Four neutrons in the 0g9/2 shell with a Gaussian force: bounds on the lowest I = 8 level

Four neutrons occupy one j = 9/2 orbit, a finite basis of 10 states, as in the simplest model of ⁷²Ni on a ⁶⁸Ni core. In MeV,
H = −2 n₀ − 0.97 n₂ − 0.49 n₄ − 0.3 n₆ − 0.23 n₈,
where n_J counts the pairs of angular momentum J = 0, 2, …, 8. The pair energies come, scaled and rounded, from an attraction ∝ exp(−r²/μ²) that acts only in even partial waves, with μ = 1 in units of the oscillator length. Bound E, the lowest of the two levels with total spin I = 8.

Bounds are rounded outwards (lower ones down, upper ones up), and the certificate's collected terms down. Gaps and percentages come from the printed numbers.

⟨H⟩ depends only on the mean n_J ≥ 0, so minimizing it under any conditions that every state obeys bounds E from below. There are 4·3/2 = 6 pairs, so E ≥ 6·(−2) = −12. Written as a sum over pairs, I² fixes X = 6 n₂ + 20 n₄ + 42 n₆ + 72 n₈ at I(I + 1) + 4·2·j(j + 1) = 72 + 198 = 270. These sum rules give −5.363, at n₀ = 9/4 and n₈ = 15/4.

The square of the rank-k multipole operator (k = 2, …, 9) can't be negative. Recoupled into pairs, it is G_k = 4 + 2 Σ R_k(J) n_J ≥ 0, with R_k(J) = −10{9/2 9/2 J; 9/2 9/2 k} (a 6j symbol). With v particles unpaired (the seniority), the quasi-spin Casimir gives n₀ = (4 − v)(8 − v)/20. The levels divide into 1 with v = 2 and 1 with v = 4, so n₀ ≤ 3/5.

Of these 9 inequalities the minimum violates five. Each step imposes the violated one that raises the bound most. Only the closest runners-up are named, and bounds come from the unrounded minima.
1. Imposing n₀ ≤ 3/5 gives E ≥ −3.774, at n₀ = 3/5, n₂ = 9/5 and n₈ = 18/5. In its place, G₃ (which was −4.2) would give −3.796, G₅ (which was −2.3) would give −4.540 and G₉ (which was −0.50) would give −4.951.
2. G₃ = 4 − (858 n₀ + 299 n₂ − 347 n₄ − 160 n₆ + 420 n₈)/429 is −1.98 there. Imposing G₃ ≥ 0 gives E ≥ −3.366, at n₀ = 3/5, n₂ ≈ 0.804, n₄ ≈ 1.26 and n₈ ≈ 3.33.
Now all 9 hold. For a certificate, subtract the conditions with rounded multipliers, collect terms, and give all 6 pairs the lowest coefficient:
H ≥ H − 0.689 (3/5 − n₀) − 0.206 G₃ − 0.0121 (X − 270)
≥ 2.0296 − 0.8990 n₀ − 0.8991 n₂ − 0.8987 n₄ − 0.8851 n₆ − 0.8996 n₈
≥ 2.0296 − 6·0.8996 ≥ −3.368. The unrounded certificate, which isn't printed, proves the stronger −3.366.
Leaving out one group at a time, the linear program falls to −3.774 without the odd-rank G_k and to −3.752 without seniority, and can spare the even-rank G_k.

Trial states in this sector bound E from above. One of greatest G₂, with n_J ≈ 0.55, 0.46, 1.09, 1.17, 2.72, gives E ≤ −3.064. The best I = 8 vector in 5 determinants (4 ms), with n_J ≈ 0.60, 0.54, 0.70, 1.56, 2.60, gives E ≤ −3.133. (The state of seniority 2 does as well, to three decimals.) The best vector's excess of 0.235 MeV over −3.368 comes from the certificate's terms (multiplier times value in the unrounded state), led by 0.206·1.02 for G₃ (89%) and 0.0145·1.56 for n₆ (10%).

For O of the form a†a†a† (T1) or a†a†a (T2), the three-body terms of O†O + OO† ≥ 0 cancel, which leaves 22 matrix conditions on the n_J, of size ≤ 5. Step 2 violates eight, above all T2 at rank 3/2. That one implies 11 n₀ + 20 n₂ + 74 n₄ + 232 n₆ − 104 n₈ ≥ 0, where step 2 has −230, and this cut alone gives −3.351. With all 22, a minimum (uncertified) has n_J ≈ 0.60, 0.66, 0.72, 1.26, 2.76.
conditions | E ≥ | gap | time
sum rules | −5.363 | 126% | <1 ms
linear program | −3.366 | 13% | <1 ms
+ T1 | −3.363 | 13% | 20 ms
+ T2 | −3.204 | 4.0% | 30 ms
Gaps to the upper bound are shares of the 1.77 MeV spread of the pair energies. So −3.204 ≤ E ≤ −3.133 MeV, with the lower bound from the T2 row, whose own certificate isn't printed.

Nearby spins have these numbers of levels, two lower bounds and upper bound.
I | levels | linear program | + T1, T2 | E ≤
4 | 3 | −4.00 | −3.85 | −3.38
5 | 1 | −3.47 | −3.23 | −2.66
6 | 3 | −3.73 | −3.58 | −3.22
7 | 1 | −3.15 | −2.92 | −2.64
8 | 2 | −3.37 | −3.21 | −3.13
9 | 1 | −2.74 | −2.50 | −1.99
10 | 1 | −2.50 | −2.25 | −2.17
12 | 1 | −1.94 | −1.68 | −1.63
A further trial vector, of unrestricted spin, puts the ground state at or below −4.90. Run on all 11 possible spins, listed or not, the linear program proves that it has I = 0, the least bound among the rest being −4.17 at I = 2.